The Neumann gap of an octomino

· A B ·
C D E ·
F · G H

With ∂ψ/∂n = 0 on the boundary of these 8 unit squares, the continuum −∇² has λ₁ = 0. Bound λ₂. Where is its eigenfunction steepest?

Bounds are rounded outwards (lower ones down, upper ones up). Widths come from the printed bounds.

Let m be the mean of ψ on a square. Over adjacent pairs, Σ(m − m′)² ≤ ∫|∇ψ|², and the variance within the squares is at most ∫|∇ψ|²/π². Adding the variances between and within them gives 1/λ₂ ≤ 1/a + 1/π², where a is the gap of the squares' graph Laplacian.

Dropping BE leaves a tree. Join every pair of squares by its path. By Cauchy–Schwarz, 8/a is at most the largest total length of the paths through one link.

link | smaller side | sizes | each side's summed distances to it | total length
DE | EGH | 3, 5 | 3, 6 | 3×5 + 5×3 + 3×6 = 48
EG | GH | 2, 6 | 1, 11 | 2×6 + 6×1 + 2×11 = 40
AD | AB | 2, 6 | 1, 9 | 2×6 + 6×1 + 2×9 = 36
CD | CF | 2, 6 | 1, 9 | 2×6 + 6×1 + 2×9 = 36
GH | H | 1, 7 | 0, 17 | 7 + 17 = 24
AB | B | 1, 7 | 0, 15 | 7 + 15 = 22
CF | F | 1, 7 | 0, 15 | 7 + 15 = 22

So a ≥ 1/6 and λ₂ ≥ 0.163. The full Laplacian has the diagonal (2, 2, 2, 3, 3, 1, 2, 1). With 0.29 taken off it, the pivots are 1.71, 1.13, 1.71, 1.24, −0.047, 10.9, 1.41, 0.0023. Only E's is negative, so a > 0.29 and λ₂ ≥ 0.281. From above, try a bilinear ψ with these corner values:

  ·  −3  −1   1   ·
−16  −7   0   4   ·
−18 −14   6  14  21
−20 −21  16  18  20

Summed from A to H, ∫|∇ψ|² = (160 + 82 + 400 + 1264 + 616 + 160 + 480 + 160)/6 = 1661/3, ∫ψ² = (346 + 76 + 7000 + 1096 + 1600 + 12064 + 6792 + 12064)/36 = 20519/18 and ∫ψ = 1/4. Without its mean, ψ gives λ₂ ≤ 0.486. On triangles of diameter h, Crouzeix–Raviart elements with Liu's correction, and conforming linear ones, give these lower and upper bounds:

h | edges | lower | upper | width/upper | time
1 | 56 | 0.342 | 0.498 | 31% | 7 ms
1/2 | 208 | 0.380 | 0.441 | 14% | 20 ms
1/4 | 800 | 0.396 | 0.421 | 5.9% | 30 ms
1/8 | 3136 | 0.4036 | 0.4128 | 2.2% | 0.2 s (also bounding λ₃ to λ₆)

As the last mesh also gives λ₃ ≥ 0.819, the level is simple. An accurate trial state spends these percentages of its kinetic energy in each square, uncertified:

 ·  4  3  ·
13 32 22  ·
 5  · 16  5

D, E and G take 70% of it, on 38% of the area.